Lowest level of a decomino with free, repulsive and attractive walls

· A B · ·
C D E F G
H I J · ·

In the union of these 10 unit squares, a particle has the energy ∫|∇ψ|² + ∮αψ², so that ∂ψ/∂n + αψ = 0 on the boundary. Here α = −2 along the bottom of HIJ; α = 5 along the right of G; and α = 0 (free, or Neumann) on every other wall. Bound the lowest eigenvalue λ, in the continuum, and decide its sign. How does λ respond to a change of one wall?

Bounds are rounded outwards (lower ones down, upper ones up). Gaps come from the printed numbers.

A constant ψ gives λ ≤ (5×1 − 2×3)/10 = −1/10. Along a straight run of squares, the energy per unit probability is at least the lowest level of an interval with the same length and end coefficients.

direction | runs | length | α at the ends | level ≥
along x | AB | 2 | 0, 0 | 0
along x | CDEFG | 5 | 0, 5 | 0.0912
along x | HIJ | 3 | 0, 0 | 0
along y | ADI, BEJ | 3 | −2, 0 | −4.0001
along y | CH | 2 | −2, 0 | −4.0054
along y | F, G | 1 | 0, 0 | 0

No square's two runs are cheaper than H's, so slicing gives λ ≥ −4.0054.

From above, try a piecewise bilinear ψ with these corner values:

 ·  0  0  0  ·  ·
 0  0  0  0  0  0
 2  2  2  1  0  0
17 17 17 17  ·  ·

Summed over A to J, ∫|∇ψ|² = (0 + 0 + 24 + 24 + 16 + 4 + 0 + 1350 + 1350 + 1444)/6 = 702 and ∫ψ² = (0 + 0 + 48 + 48 + 28 + 4 + 0 + 3924 + 3924 + 3802)/36 = 1963/6. The integral of ψ² is 867 where α = −2 and 0 where α = 5. So λ ≤ −6192/1963 ≤ −3.154.

Hersch's method gives each shared edge its own number p, and adds p∫ψ² over that edge to the energy on one side and −p∫ψ² on the other, which changes nothing in total. Each square then separates into intervals with these Robin coefficients at their ends (α at walls), and λ is at least the lowest square's level. The table gives each interval's two coefficients and its ground state, with rounded constants and coordinates measured within the square, and adds up the exact levels, each rounded down.

square | x ends: ground state | y ends: ground state | level ≥
A | (0, 0.361): cos(0.567x) | (−2.013, 0): cosh(2.08(1−y)) | 0.3214 − 4.3148 = −3.9934
B | (−0.361, 0): cosh(0.639(1−x)) | (−1.81, 0): cosh(1.89(1−y)) | −0.4090 − 3.5868 = −3.9958
C | (0, 0.096): cos(0.305x) | (−1.952, 0): cosh(2.02(1−y)) | 0.0930 − 4.0873 = −3.9943
D | (−0.096, −0.075): cosh(0.417(1−x) − 0.18) | (−1.956, 2.013): sinh(1.95(1−y) + 2.1) | −0.1736 − 3.8215 = −3.9951
E | (0.075, 1.999): sin(1.12(1−x) + 0.51) | (−2.288, 1.81): cosh(2.29(1−y) + 1.1) | 1.2652 − 5.2602 = −3.9950
F | (−1.999, 2.03): sinh(2.00(1−x) + 2.4) | (0, 0): 1 | −3.9937
G | (−2.03, 5): sinh(2.00(1−x) + 0.42) | (0, 0): 1 | −3.9930
H | (0, 0.008): cos(0.0893x) | (−2, 1.952): cosh(2.00(1−y) + 2.2) | 0.0079 − 4.0037 = −3.9958
I | (−0.008, 0.016): cos(0.0886x + 0.090) | (−2, 1.956): cosh(2.00(1−y) + 2.2) | 0.0078 − 4.0034 = −3.9956
J | (−0.016, 0): cosh(0.127(1−x)) | (−2, 2.288): sinh(1.99(1−y) + 1.3) | −0.0161 − 3.9798 = −3.9959

Hence λ ≥ −3.9959, set by J. Subdividing tightens this. Each row below uses the optimal p on its grid for the lower bound, and Rayleigh–Ritz with piecewise biquadratic functions for the upper one. The best trial state's kinetic energy is 4.02. Graded parts grow as 1:3:5:… from both ends.

parts per side | numbers p | functions | lower | upper | gap/kinetic energy | time
1 | 12 | 57 | −3.9957 | −3.9298 | 1.6% | 7 ms
2 equal | 64 | 193 | −3.9942 | −3.9869 | 0.18% | 20 ms
4 graded | 288 | 705 | −3.9931 | −3.9914 | 0.042% | 40 ms
8 graded | 1216 | 2689 | −3.99270 | −3.99246 | 0.0060% | 0.1 s
16 graded | 4992 | 10497 | −3.992588 | −3.992542 | 0.0011% | 0.6 s

The attraction pulls λ below zero, which the constant trial state is the first to prove.

With a single wall changed, the same two methods give these enclosures of λ, for seven of the ten walls.

wall | α | lower | upper
bottom of HIJ | −2 → 0 | 0.04276 | 0.04280
right of G | 5 → 0 | −3.993 | −3.992
top of AB | 0 → ∞ | −3.993 | −3.992
left of CH | 0 → ∞ | −3.709 | −3.708
top of C | 0 → ∞ | −3.989 | −3.988
right of B | 0 → ∞ | −3.993 | −3.992
bottom of FG | 0 → ∞ | −3.985 | −3.982